A Landau-level droplet of seven spin-polarized fermions at L = 28 with V₁, V₃ and V₅ repulsion: bounds from smaller clusters

Seven spin-polarized fermions in the plane are restricted to one Landau level, with orbitals of angular momentum 0, 1, 2, … and total angular momentum L = 28, which leaves 15 states. A pair of relative angular momentum m (odd) has the energy V_m = 1 at m = 1, 0.5 at m = 3, 0.25 at m = 5 and 0 beyond. Bound the least interaction energy E.

Bounds are rounded outwards (lower ones down, upper ones up), the certificate's constant down, and the first term of each S(x) up. Gaps come from the printed numbers.

The energy is Σ V_m n_m, where n_m ≥ 0 is the mean number of pairs with that m, so conditions on the n_m bound it from below. The m of the 21 pairs sum to 7/2 times the part of L that isn't in the centre of mass, so Σ m n_m ≤ 7·28/2 = 98, a mean m ≤ 14/3. The optimum, on the convex hull of V_m, is n₃ = 12.25 and n₇ = 8.75, with V₃ = 0.5 and V₇ = 0, so E ≥ 12.25·0.5 + 8.75·0 → 6.12.

The guiding-centre structure factor at wave number √x is a mean square. Averaged over directions, that says S(x) = 3.5 exp(x/2) + Σ n_m L_m(x) ≥ 0, with Laguerre's L_m. With the first term rounded up, that optimum has S(0.7) ≈ 4.97 + 12.25·(−0.422) + 8.75·(−0.434) ≈ −4.0. Imposing it at 19 points up to x = 5 gives 7.53, at n₁ ≈ 5.55, n₃ ≈ 3.98, n₇ ≈ 11.40, n₉ ≈ 0.0521 and n₁₁ ≈ 0.0224 (rounded afterwards). The rounded certificate is V_m ≥ 0.9952 − 0.097 m + 0.63 L_m(0.7) + 0.016 L_m(3) + 0.019 L_m(4) for m = 1, 3, …, 27, so E ≥ 21·0.9952 − 0.097·98 − 0.63·4.97 − 0.016·15.69 − 0.019·25.87 ≥ 7.51. The unrounded certificate, which isn't printed, proves the stronger 7.53.

Clusters give another bound. Let e_k(M) be the least energy of k particles with angular momentum M. Any k of the seven have the same energy per pair as the whole, and a mean internal M ≤ 28(k − 1)/6, so the lower convex hull of e_k over all M ≤ 28 bounds that energy. Only M near the mean are listed, but the hull also takes in the others, bounded by diagonalization or by the hull for k − 1.
k = 3, mean M ≤ 28/3: for M = 5 to 14, e₃ ≥ 2.1093, 1.6406, 1.6289, 1.3359, 0.9606, 0.9606, 0.812, 0.4657, 0.4657, 0.4657. The hull rests on M = 9 and 12, so E ≥ (21/3)·[(8/9)·0.9606 + (1/9)·0.4657] ≥ 6.33.
k = 4, mean M ≤ 14: for M = 9 to 19, e₄ ≥ 3.6093, 3.1435, 3.1435, 2.7192, 2.4546, 2.0823, 2.0823, 1.9613, 1.6733, 1.3793, 1.3793. The hull rests on M = 14, so E ≥ (21/6)·2.0823 ≥ 7.28.
k = 5, mean M ≤ 56/3: for M = 14 to 23, e₅ ≥ 5.373, 4.8969, 4.8969, 4.5795, 4.1324, 3.9295, 3.4863, 3.4863, 3.2824, 3.0497. The hull rests on M = 15 and 20, so E ≥ (21/10)·[(4/15)·4.8969 + (11/15)·3.4863] ≥ 8.11.
k = 6, mean M ≤ 70/3: for M = 19 to 28, e₆ ≥ 7.8457, 7.3183, 6.8412, 6.8412, 6.5712, 6.1565, 5.783, 5.6246, 5.139, 5.139. The hull rests on M = 21 and 27, so E ≥ (21/15)·[(11/18)·6.8412 + (7/18)·5.139] ≥ 8.65.

From above, the best single configuration, in the orbitals 1, 2, 3, 4, 5, 6, 7, has n₁, n₃, …, n₁₅ ≈ 5.86, 4.24, 4.17, 3.20, 2.02, 1.10, 0.42, 0 and, from all its unrounded n_m, E ≤ 9.02. Diagonalization gives 5.78, 4.20, 4.24, 3.26, 2.00, 1.10, 0.42, 0.003 and E ≤ 8.94.
bound | largest matrix | E ≥ | gap/8.94 | time
pairs | 1 | 6.12 | 32% | –
pairs and S(x) | 1 | 7.53 | 16% | 10 ms
k = 3 | 16 | 6.33 | 29% | 9 ms
k = 4 | 39 | 7.28 | 19% | 9 ms
k = 5 | 141 | 8.11 | 9.3% | 30 ms
k = 6 | 71 | 8.65 | 3.2% | 10 ms

For L = 25 to 30, the best of these methods, rerun at each L, put E in [9.67, 10.39], [9.33, 10.00], [8.98, 9.44], [8.65, 8.94], [8.31, 8.94], [7.98, 8.78]. So it falls strictly on reaching L = 28, where the lowest state can't be a centre-of-mass excitation.